Self-gravitating matter in 3D: 19 fermions (13 up, 6 down)

In the 3D continuum, with ħ = G = m = 1, 19 fermions (13 up, 6 down) have H = Σ pᵢ²/2 − Σ 1/rᵢⱼ, with 171 pairs. Bound the lowest energy E at zero total momentum.

Final and intermediate bounds are rounded outwards (lower ones down, upper ones up). Gaps come from the printed bounds.

1. Pairs. Since Σ pᵢ² = Σ (pᵢ − pⱼ)²/19, H is 2/19 of a sum over pairs of −∇² − 19/(2r), whose lowest even and odd levels are −361/16 and −361/64. Ignoring the Pauli principle, E ≥ −18·(361/16) = −3249/8 ≥ −406.2.
The swaps of internal states sum to at least the total content (column − row) of the Young diagram with rows 13, 6, which is 78 + 9 = 87. So on average at least 129 pairs are odd in space, and E ≥ −(2/19)(42·(361/16) + 129·(361/64)) = −5643/32 ≥ −176.4.

2. Each particle as a nucleus. Following Lévy-Leblond, H = Σᵢ Σⱼ (pⱼ²/36 − 1/(2rᵢⱼ)) over j ≠ i. For each i the other 18 are independent fermions with levels −9/(4n²), where n = 1, 2, 3, … has 1, 4, 9, … orbitals.
For 19 choices of i they fill the shells as 2, 8, 8, and Σ 1/n² = 2 + 8/4 + 8/9 = 44/9.
So E ≥ −(9/4)·(19·(44/9)) = −209.

3. A determinant. Fill the unit oscillator's orbitals, labelled by Cartesian quanta: (0,0,0) (1,0,0) (0,1,0) (0,0,1) (2,0,0) (1,1,0) (1,0,1) (0,2,0) (0,1,1) (0,0,2) (3,0,0) (2,1,0) (0,3,0) for spin up; (0,0,0) (1,0,0) (0,1,0) (0,0,1) (2,0,0) (0,2,0) for spin down. The pair distribution follows from the form factors ⟨a|e^(ik·r)|b⟩, quoted without e^(−x/2), where x = k²/2. Each mode contributes the Laguerre polynomial Lₙ(y) on the diagonal, and the squared modulus (m!/n!)y^(n−m)[Lₘ^(n−m)(y)]² between m < n quanta, with y half the square of that component of k.
Averaged over directions, the square of the diagonal form factors' sum is 361 − 1178x/3 + 2533x²/15 − 1283x³/35 + 4066x⁴/945 − 2711x⁵/10395 + 703x⁶/108108.
Exchange removes the sum of all squared moduli, 13 + 104x²/15 − 188x³/105 + 19x⁴/30 − 233x⁵/3465 + 703x⁶/108108 (spin up) and 6 + 1.8x² − 6x³/35 + 19x⁴/315 (spin down).
Halving the rest, Σ⟨e^(ik·rᵢⱼ)⟩ = (171 − 589x/3 + 1201x²/15 − 3643x³/210 + 6821x⁴/3780 − 1006x⁵/10395)e^(−x). By Fourier transformation, xʲe^(−x) adds to ⟨rˢ⟩ the Gaussian's value times (−s/2)(1 − s/2)…(j − 1 − s/2).
In Σ⟨1/rᵢⱼ⟩ the powers of x count as 1, 1/2, 3/4, 15/8, … times √(2/π), which gives (171 − 589/6 + 60.05 − 3643/112 + 6821/576 − 503/176)·√(2/π) ≥ 87.241.
No particle can lose a quantum, so the centre of mass is in its ground state, and the relative motion has the oscillator energy 31 + 27 = 58, half of it kinetic.
The best dilation gives E ≤ −87.241²/116 ≤ −65.6. Jensen's inequality with Σ⟨rᵢⱼ²⟩ = 1102 would have given only −171³/(1102·116) ≤ −39.1.

Result: −176.4 ≤ E ≤ −65.6. Relative to the trial state's total binding, 65.6, the gaps are 519% (pairs), 169% (even and odd pairs) and 219% (Lévy-Leblond). As bosons in one Gaussian, the 19 would reach −(171·√(2/π))²/54 ≤ −344.7, so the Pauli principle costs at least 168.3.

Second case. With ħ = G = m = 1, 19 fermions (12 up, 7 down) have H = Σ pᵢ²/2 − Σ 1/rᵢⱼ, with 171 pairs.

1. Pairs. Since Σ pᵢ² = Σ (pᵢ − pⱼ)²/19, H is 2/19 of a sum over pairs of −∇² − 19/(2r), whose lowest even and odd levels are −361/16 and −361/64. Ignoring the Pauli principle, E ≥ −18·(361/16) = −3249/8 ≥ −406.2.
The swaps of internal states sum to at least the total content (column − row) of the Young diagram with rows 12, 7, which is 66 + 14 = 80. So on average at least 251/2 pairs are odd in space, and E ≥ −(2/19)((91/2)(361/16) + (251/2)(361/64)) = −11685/64 ≥ −182.6.

2. Each particle as a nucleus. As in the last case.

3. A determinant. Fill the unit oscillator's orbitals, labelled by Cartesian quanta: (0,0,0) (1,0,0) (0,1,0) (0,0,1) (2,0,0) (1,1,0) (1,0,1) (0,2,0) (0,1,1) (0,0,2) (3,0,0) (0,3,0) for spin up; (0,0,0) (1,0,0) (0,1,0) (0,0,1) (2,0,0) (1,1,0) (0,2,0) for spin down.
Averaged over directions, the square of the diagonal form factors' sum is 361 − 380x + 2327x²/15 − 3268x³/105 + 277x⁴/84 − 377x⁵/2079 + 118x⁶/27027.
Exchange removes the sum of all squared moduli, 12 + 6.2x² − 53x³/35 + 125x⁴/252 − 10x⁵/231 + 118x⁶/27027 (spin up) and 7 + 2.6x² − 8x³/21 + 32x⁴/315 (spin down).
Halving the rest, Σ⟨e^(ik·rᵢⱼ)⟩ = (171 − 190x + 439x²/6 − 1023x³/70 + 1.35x⁴ − 41x⁵/594)e^(−x).
In Σ⟨1/rᵢⱼ⟩ the powers of x count as 1, 1/2, 3/4, 15/8, … times √(2/π), which gives (171 − 95 + 439/8 − 3069/112 + 567/64 − 1435/704)·√(2/π) ≥ 88.002.
No particle can lose a quantum, so the centre of mass is in its ground state, and the relative motion has the oscillator energy 30 + 27 = 57, half of it kinetic.
The best dilation gives E ≤ −88.002²/114 ≤ −67.9. Jensen's inequality with Σ⟨rᵢⱼ²⟩ = 1083 would have given only −171³/(1083·114) = −40.5.

Result: −182.6 ≤ E ≤ −67.9. Relative to the trial state's total binding, 67.9, the gaps are 498% (pairs), 169% (even and odd pairs) and 208% (Lévy-Leblond). As bosons in one Gaussian, the 19 would reach −(171·√(2/π))²/54 ≤ −344.7, so the Pauli principle costs at least 162.1.

Third case. With ħ = G = m = 1, 19 fermions (11 up, 8 down) have H = Σ pᵢ²/2 − Σ 1/rᵢⱼ, with 171 pairs.

1. Pairs. Since Σ pᵢ² = Σ (pᵢ − pⱼ)²/19, H is 2/19 of a sum over pairs of −∇² − 19/(2r), whose lowest even and odd levels are −361/16 and −361/64. Ignoring the Pauli principle, E ≥ −18·(361/16) = −3249/8 ≥ −406.2.
The swaps of internal states sum to at least the total content (column − row) of the Young diagram with rows 11, 8, which is 55 + 20 = 75. So on average at least 123 pairs are odd in space, and E ≥ −(2/19)(48·(361/16) + 123·(361/64)) = −5985/32 ≥ −187.1.

2. Each particle as a nucleus. As in the last case.

3. A determinant. Fill the unit oscillator's orbitals, labelled by Cartesian quanta: (0,0,0) (1,0,0) (0,1,0) (0,0,1) (2,0,0) (1,1,0) (1,0,1) (0,2,0) (0,1,1) (0,0,2) (3,0,0) for spin up; (0,0,0) (1,0,0) (0,1,0) (0,0,1) (2,0,0) (1,1,0) (1,0,1) (0,2,0) for spin down.
Averaged over directions, the square of the diagonal form factors' sum is 361 − 1102x/3 + 139x² − 2561x³/105 + 1996x⁴/945 − 191x⁵/2079 + x⁶/468.
Exchange removes the sum of all squared moduli, 11 + 5.6x² − 44x³/35 + 47x⁴/126 − 5x⁵/231 + x⁶/468 (spin up) and 8 + 49x²/15 − 18x³/35 + 43x⁴/315 (spin down).
Halving the rest, Σ⟨e^(ik·rᵢⱼ)⟩ = (171 − 551x/3 + 976x²/15 − 475x³/42 + 3029x⁴/3780 − 73x⁵/2079)e^(−x).
In Σ⟨1/rᵢⱼ⟩ the powers of x count as 1, 1/2, 3/4, 15/8, … times √(2/π), which gives (171 − 551/6 + 48.8 − 2375/112 + 3029/576 − 365/352)·√(2/π) ≥ 88.551.
No particle can lose a quantum, so the centre of mass is in its ground state, and the relative motion has the oscillator energy 29 + 27 = 56, half of it kinetic.
The best dilation gives E ≤ −88.551²/112 ≤ −70.0. Jensen's inequality with Σ⟨rᵢⱼ²⟩ = 1064 would have given only −171³/(1064·112) ≤ −41.9.

Result: −187.1 ≤ E ≤ −70.0. Relative to the trial state's total binding, 70.0, the gaps are 480% (pairs), 167% (even and odd pairs) and 199% (Lévy-Leblond). As bosons in one Gaussian, the 19 would reach −(171·√(2/π))²/54 ≤ −344.7, so the Pauli principle costs at least 157.6.